Torsional levels of diphosphane

Let φ be the (lone pair)–P–P–(lone pair) dihedral angle of diphosphane (SMILES PP). In cm⁻¹, on 2π-periodic functions,

H = −F d²/dφ² + V, F = 8.55, V = 430 + 479 cos φ + 406 cos 2φ + 293 cos 3φ + 33 cos 4φ − 9 cos 5φ.

V was fitted to MP2/def2-TZVPP energies along a relaxed scan (rms error 4 cm⁻¹), and F to the inverse reduced moment of inertia; the rounded numbers define H. Let E₀ < E₁ < … be the levels whose states are even in φ. Bound the ground level E₀ and the spacings above it, and find what they prove about the shape of diphosphane. All claims are about this model, not about experiment.

Bounds, including derived ones, the tabulated min U and any figure marked "at least", are rounded outwards (lower ones down, upper ones up). Percentages come from the printed numbers.

Between 0° and 180°, V peaks at 0° (1632.0) and 126° (275.0). The well at 77° has V = 0.56 and V″ = 2853.1, so its harmonic quantum is √(2·8.55·2853.1) = 220.88 and its harmonic ground level 111.00. The well at 180° has V = 106.00 and V″ = 739.00, so its harmonic quantum is √(2·8.55·739.00) = 112.41 and its harmonic ground level 162.21.

For any S(φ), Barta's inequality with exp S gives E₀ ≥ min U, where U = V − 8.55(S″ + S′²). A cosine series S makes U a polynomial in cos φ, whose minimum is checked by Sturm's theorem.

S = 1.1 cos φ − 1.45 cos 2φ gives U ≈ 388.9 + 515.7 cos φ + 361.6 cos 2φ + 265.7 cos 3φ + 69.0 cos 4φ − 9.0 cos 5φ, with the minima 46.7 at 76° and 47.0 at 180°.

S = −0.473 cos φ − 2.106 cos 2φ − 0.787 cos 3φ gives a U with the minima 98.60 at 68°, 98.51 at 91° and 98.58 at 180°.

S = −0.61205 cos φ − 2.59958 cos 2φ − 0.99176 cos 3φ − 0.08744 cos 4φ − 0.08125 cos 5φ − 0.00504 cos 6φ gives a U with the minima 102.496 at 61°, 102.497 at 80°, 102.498 at 101° and 102.497 at 180°.

cosines in S | best min U found | distance to the upper bound 102.996872, relative to the zero-point energy 102 | time
1 | 0.5 | 100% | 60 ms
2 | 46.6 | 55% | 100 ms
3 | 98.5 | 4.4% | 200 ms
4 | 98.5 | 4.4% | 200 ms
6 | 102.49 | 0.50% | 300 ms
8 | 102.916 | 0.079% | 400 ms
12 | 102.9920 | 0.0048% | 900 ms

Excited levels need another argument. Keep cos mφ for m ≤ M. Within the omitted waves H ≥ 8.55m², and only the first 5 of them couple back, so a finite matrix bounds every level from below. That floor passes E₁ only from m ≈ √(158.3/8.55) = 4.3. The upper ends are Ritz values, and the results after this table use M = 20.

M | E₀ | E₁ | time
4 | [−10, 122] | [96, 163] | 6 ms
8 | [101.8, 103.9] | [158.266, 158.291] | 7 ms
12 | [102.9966, 102.9981] | [158.280110, 158.280121] | 10 ms
16 | [102.996869, 102.996881] | [158.280111, 158.280112] | 10 ms
20 | [102.996871, 102.996872] | [158.280111, 158.280112] | 10 ms

In this table Barta's bound with 4 cosines is passed at M = 8. The lowest harmonic level, 111.00, is too high by at least 8.0.

With E₁ in [158.280111, 158.280112], the spacing E₁ − E₀ is 55.283 to 55.284. The same truncation works in the other sector, where the bounds are subtracted before rounding. Among sin mφ, the lowest level is 0.0072782 to 0.0072783 above E₀. E₀ is about 172.0 below the lowest peak, at 126°.

Which levels belong to the well at 180°? A Ritz vector's residual, over the certified distance to the neighbouring levels, bounds the error in any probability (Davis–Kahan), here by 3×10⁻⁵. The weights from 126° to 180°, with its symmetric images, are:

level | energy | weight
E₀ | [102.996871, 102.996872] | [0.001, 0.002]
E₁ | [158.280111, 158.280112] | [0.994, 0.995]

So E₁ is the first of these levels to lie mostly in that range, and it is below the well's rim, 275.0. That conformer of diphosphane is 55.283 to 55.284 cm⁻¹ above the ground level. Against the well at 77°, the minima alone would say 105.44, and the harmonic levels 51.21.

Gaps and ratios use the printed bounds unless stated. Intermediate decimals and uncertified values are each rounded from full precision, but the harmonic levels and the differences between wells use the printed ones.